Local energies for the spin-1/2 XXZ model on a graph of seven sites and seven bonds

The bonds ⟨ij⟩ are 1–2, 1–3, 2–4, 3–5, 4–6, 4–7, 5–7. H = Σ J [SᵢˣSⱼˣ + SᵢʸSⱼʸ + Δ SᵢᶻSⱼᶻ], in the sector whose total Sᶻ is N below its maximum. Enclose the lowest eigenvalue E₀ for
  (a) N = 2; J = 4; Δ = 2
  (b) N = 2; J = 4 on 1–3, 3–5 and 8 elsewhere; Δ = 0

Bounds are rounded outwards (lower ones down, upper ones up). Percentages come from the rounded numbers as printed.

(a) Turn sites 1, 4 and 5 by π about z, which reverses the sign of the transverse terms (Marshall). No off-diagonal element is positive, so by Perron–Frobenius some ground state is nonnegative and has every symmetry. Up to the site permutation (1 5)(2 7), the amplitudes (with their weights) are ψ₁ on ↓↓↑↑↑↑↑ (2), ψ₂ on ↓↑↓↑↑↑↑ (2), ψ₃ on ↓↑↑↓↑↑↑ (2), ψ₄ on ↓↑↑↑↓↑↑ (1), ψ₅ on ↓↑↑↑↑↓↑ (2), ψ₆ on ↓↑↑↑↑↑↓ (2), ψ₇ on ↑↓↓↑↑↑↑ (2), ψ₈ on ↑↓↑↓↑↑↑ (2), ψ₉ on ↑↓↑↑↑↓↑ (2), ψ₁₀ on ↑↓↑↑↑↑↓ (1), ψ₁₁ on ↑↑↓↓↑↑↑ (1), ψ₁₂ on ↑↑↓↑↑↓↑ (1), ψ₁₃ on ↑↑↑↓↑↓↑ (1). The weight w counts the configurations that share an amplitude. H is symmetric for the squared norm Σ wψ², and ⟨H⟩ = Σ wψ(Hψ)/Σ wψ². On the amplitudes, H acts as
  (Hψ)₁ = 6ψ₁ − 2ψ₃ − 2ψ₇
  (Hψ)₂ = 6ψ₂ − 2ψ₄ − 2ψ₇
  (Hψ)₃ = −2ψ₁ − 6ψ₃ − 2ψ₅ − 2ψ₆ − 2ψ₈ − 2ψ₁₁
  (Hψ)₄ = −4ψ₂ − 2ψ₄ − 4ψ₆
  (Hψ)₅ = −2ψ₃ + 2ψ₅ − 2ψ₉ − 2ψ₁₂
  (Hψ)₆ = −2ψ₃ − 2ψ₄ − 2ψ₆ − 2ψ₇ − 2ψ₁₀
  (Hψ)₇ = −2ψ₁ − 2ψ₂ − 2ψ₆ − 2ψ₇ − 2ψ₁₁
  (Hψ)₈ = −2ψ₃ + 2ψ₈ − 2ψ₉ − 2ψ₁₀
  (Hψ)₉ = −2ψ₅ − 2ψ₈ + 2ψ₉ − 2ψ₁₃
  (Hψ)₁₀ = −4ψ₆ − 4ψ₈ − 2ψ₁₀
  (Hψ)₁₁ = −4ψ₃ − 4ψ₇ − 6ψ₁₁ − 2ψ₁₂
  (Hψ)₁₂ = −4ψ₅ − 2ψ₁₁ + 2ψ₁₂
  (Hψ)₁₃ = −4ψ₉ + 6ψ₁₃
The row sums are 2, 2, −16, −10, −4, −10, −10, −4, −4, −10, −16, −4, 2, so E₀ ≥ −16 (Gershgorin).

For any positive ψ, the lowest level is a weighted average of the entry-by-entry ratios Hψ/ψ, as the overlap of ψ with that nonnegative ground state shows. So the least ratio is a lower bound (Barta), while ⟨H⟩ is an upper bound. ψ = (1, 1, 3, 2, 1, 2, 2, 1, 1, 2, 4, 1, 1) gives Hψ = (−4, −2, −36, −16, −8, −22, −20, −10, −4, −16, −46, −10, 2), with ratios −4, −2, −12, −8, −8, −11, −10, −10, −4, −8, −11.5, −10, 2. The least gives E₀ ≥ −12, and ⟨H⟩ = (−8 − 4 − 216 − 32 − 16 − 88 − 80 − 20 − 8 − 32 − 184 − 10 + 2)/(2 + 2 + 18 + 4 + 2 + 8 + 8 + 2 + 2 + 4 + 16 + 1 + 1) = −348/35 ≤ −9.9428.

ψ = (3, 2, 14, 4, 4, 7, 7, 4, 2, 5, 18, 4, 1) gives Hψ = (−24, −10, −156, −44, −32, −74, −74, −34, −14, −54, −200, −44, −2), with ratios of about −8, −5, −11.14, −11, −8, −10.57, −10.57, −8.5, −7, −10.8, −11.11, −11, −2. The least gives E₀ ≥ −78/7 ≥ −11.1429, and ⟨H⟩ = (−144 − 40 − 4368 − 176 − 256 − 1036 − 1036 − 272 − 56 − 270 − 3600 − 176 − 2)/(18 + 8 + 392 + 16 + 32 + 98 + 98 + 32 + 8 + 25 + 324 + 16 + 1) = −2858/267 ≤ −10.7041.

Hence −11.1429 ≤ E₀ ≤ −10.7041, a gap of 9.3% of the trial energy's depth below the best unsymmetrized configuration (at −6). Numerically (uncertified) E₀ ≈ −10.7970, so the lower bound has 79% of the slack.

(b) Now
  (Hψ)₁ = −4ψ₃ − 2ψ₇
  (Hψ)₂ = −2ψ₄ − 4ψ₇
  (Hψ)₃ = −4ψ₁ − 4ψ₅ − 4ψ₆ − 4ψ₈ − 2ψ₁₁
  (Hψ)₄ = −4ψ₂ − 8ψ₆
  (Hψ)₅ = −4ψ₃ − 4ψ₉ − 2ψ₁₂
  (Hψ)₆ = −4ψ₃ − 4ψ₄ − 2ψ₇ − 4ψ₁₀
  (Hψ)₇ = −2ψ₁ − 4ψ₂ − 2ψ₆ − 4ψ₁₁
  (Hψ)₈ = −4ψ₃ − 4ψ₉ − 4ψ₁₀
  (Hψ)₉ = −4ψ₅ − 4ψ₈ − 4ψ₁₃
  (Hψ)₁₀ = −8ψ₆ − 8ψ₈
  (Hψ)₁₁ = −4ψ₃ − 8ψ₇ − 4ψ₁₂
  (Hψ)₁₂ = −4ψ₅ − 4ψ₁₁
  (Hψ)₁₃ = −8ψ₉
The row sums are −6, −6, −18, −12, −10, −14, −12, −12, −12, −16, −16, −8, −8, so E₀ ≥ −18.

ψ = (2, 1, 4, 3, 2, 4, 2, 3, 2, 4, 3, 2, 2) gives Hψ = (−20, −14, −50, −36, −28, −48, −28, −40, −28, −56, −40, −20, −16), with ratios of about −10, −14, −12.5, −12, −14, −12, −14, −13.33, −14, −14, −13.33, −10, −8. The least gives E₀ ≥ −14, and ⟨H⟩ = (−80 − 28 − 400 − 108 − 112 − 384 − 112 − 240 − 112 − 224 − 120 − 40 − 32)/(8 + 2 + 32 + 9 + 8 + 32 + 8 + 18 + 8 + 16 + 9 + 4 + 4) = −996/79 ≤ −12.6075.

ψ = (6, 4, 15, 10, 9, 14, 8, 12, 8, 16, 12, 7, 5) gives Hψ = (−76, −52, −188, −128, −106, −180, −104, −156, −104, −208, −152, −84, −64), with ratios of about −12.67, −13, −12.53, −12.8, −11.78, −12.86, −13, −13, −13, −13, −12.67, −12, −12.8. The least gives E₀ ≥ −13, and ⟨H⟩ = (−912 − 416 − 5640 − 1280 − 1908 − 5040 − 1664 − 3744 − 1664 − 3328 − 1824 − 588 − 320)/(72 + 32 + 450 + 100 + 162 + 392 + 128 + 288 + 128 + 256 + 144 + 49 + 25) ≤ −12.7259.

Hence −13 ≤ E₀ ≤ −12.7259, a gap of 2.2% of the trial energy's depth below the best unsymmetrized configuration (at 0). Numerically E₀ ≈ −12.7401, so the lower bound has 95% of the slack.